A biaxial molecular magnet of spin 12 in a field along its medium axis: bounds from sums of squares

A giant spin has the anisotropy D S_z² + E′(S_x² − S_y²), with D = −1 and E′ = −0.2, so that z is its easy axis and y its hard one. The Zeeman field is (6, 0, 0). On the 25 states of S = 12, with [S_x, S_y] = iS_z,
H = −0.2 S_x² + 0.2 S_y² − S_z² − 6 S_x.
Bound the lowest eigenvalue E.

Bounds are rounded outwards (lower ones down, upper ones up). Gaps and percentages come from the printed numbers, unless stated otherwise.

A coherent state along the unit vector n has ⟨S_x²⟩ = 138 n_x² + 6, so ⟨H⟩ = −27.6 n_x² + 27.6 n_y² − 138 n_z² − 72 n_x − 6. At n = (0.33, 0, √0.8911), E ≤ −155.737. At the unrounded minimum the curvatures of ⟨H⟩/S are 16.443 and 27.600, so harmonic fluctuations would lower its −155.7391 by (√27.600 − √16.443)²/4, to −156.0982 (uncertified). With m the projection on the unrounded best n, the states m = 11 and 10 lie 22.0 and 42.3 above m = 12, and |⟨12|H|10⟩| ≈ 4.03. Mixing m ≥ 10 gives E ≤ −156.1206, m ≥ 8 gives E ≤ −156.1346 and m ≥ 4 gives E ≤ −156.1356.

Berezin–Lieb. H is an integral over coherent-state projectors, which resolve the identity, of a function found by S_x → 13 n_x and S_x² → 13·13.5 n_x² − 6.5. So E is at least that function's minimum on the sphere. The function is −35.1 n_x² + 35.1 n_y² − 175.5 n_z² − 78 n_x + 6.5. Adding 175.5 (n² − 1) and completing squares, E ≥ 6.5 − 175.5 − 39²/140.4 ≥ −179.834.

Real squares. Adding 1 times the Casimir S_x² + S_y² + S_z² = 156 gives H + 156 = 0.8 S_x² + 1.2 S_y² − 6 S_x. Completing each square, E ≥ −156 − 3²/0.8 ≥ −167.250. Equality would need the sharp values S_x = 3.75 and S_y = 0, against ΔS_y ΔS_z ≥ |⟨S_x⟩|/2 = 1.875.

Complex squares are positive too, and bring in the commutators:
A = 0.8001 S_x − 2.995, A†A = 0.64016001 S_x² − 4.792599 S_x + 8.970025,
B = 0.0001 S_z − 0.01 iS_y, B†B = 0.0001 S_y² + 0.00000001 S_z² − 0.000001 S_x.
With 1.0001 times the Casimir,
H + 156.0156 = 0.8001 S_x² + 1.2001 S_y² + 0.0001 S_z² − 6 S_x = A†A/0.8001 + B†B/0.0001 + r S_y² − 2.995²/0.8001,
where r = 1.2001 − 0.01²/0.0001 ≈ 0.20 > 0. So E ≥ −156.0156 − 2.995²/0.8001 ≥ −167.227.

Diagonalization gives E ≤ −156.13565, which is about 0.397 below the best coherent state's −155.7391. Gaps are shares of that 0.397. The ground state's unrounded moments give ⟨A†A/0.8001⟩ ≈ 5.7, ⟨B†B/0.0001⟩ ≈ 4.5 and ⟨r S_y²⟩ ≈ 0.91. The harmonic estimate is too high by 9.4%. The best sums of squares of polynomials of degree d in the spin give these bounds, beside the (uncertified) moments of their dual solutions. Each row has its own certificate, which isn't printed, so d = 1 can beat the rounded squares above.
d | operators | E ≥ | gap | ⟨S_x²⟩ | ⟨S_y²⟩ | ⟨S_z²⟩ | ⟨S_x⟩ | time
1 | 4 | −167.22037 | 2792% | 13.98 | 0.02 | 141.99 | 3.74 | 30 ms
2 | 9 | −156.21398 | 20% | 23.19 | 4.32 | 128.49 | 3.99 | 70 ms
3 | 16 | −156.13719 | 0.39% | 22.78 | 4.54 | 128.67 | 3.97 | 0.2 s
4 | 25 | −156.13577 | 0.030% | 22.77 | 4.55 | 128.68 | 3.97 | 0.5 s
exact | – | −156.13566 | – | 22.77 | 4.55 | 128.68 | 3.97 | –

For other spins, with the linear terms multiplied by S/12, the energy, that scale and each method's gap are below. The row S = 12 uses the figures above, and the others unrounded ones.
S | E ≤ | scale | Berezin–Lieb | real squares | d = 1 | d = 2
3 | −10.128 | 0.285 | 2280% | 904% | 896% | 6.5%
6 | −39.304 | 0.236 | 5213% | 2331% | 2319% | 36%
12 | −156.135 | 0.397 | 5969% | 2800% | 2792% | 20%
24 | −622.714 | 0.757 | 6132% | 2945% | 2941% | 9.2%
48 | −2487.375 | 1.48 | 6200% | 3014% | 3011% | 4.5%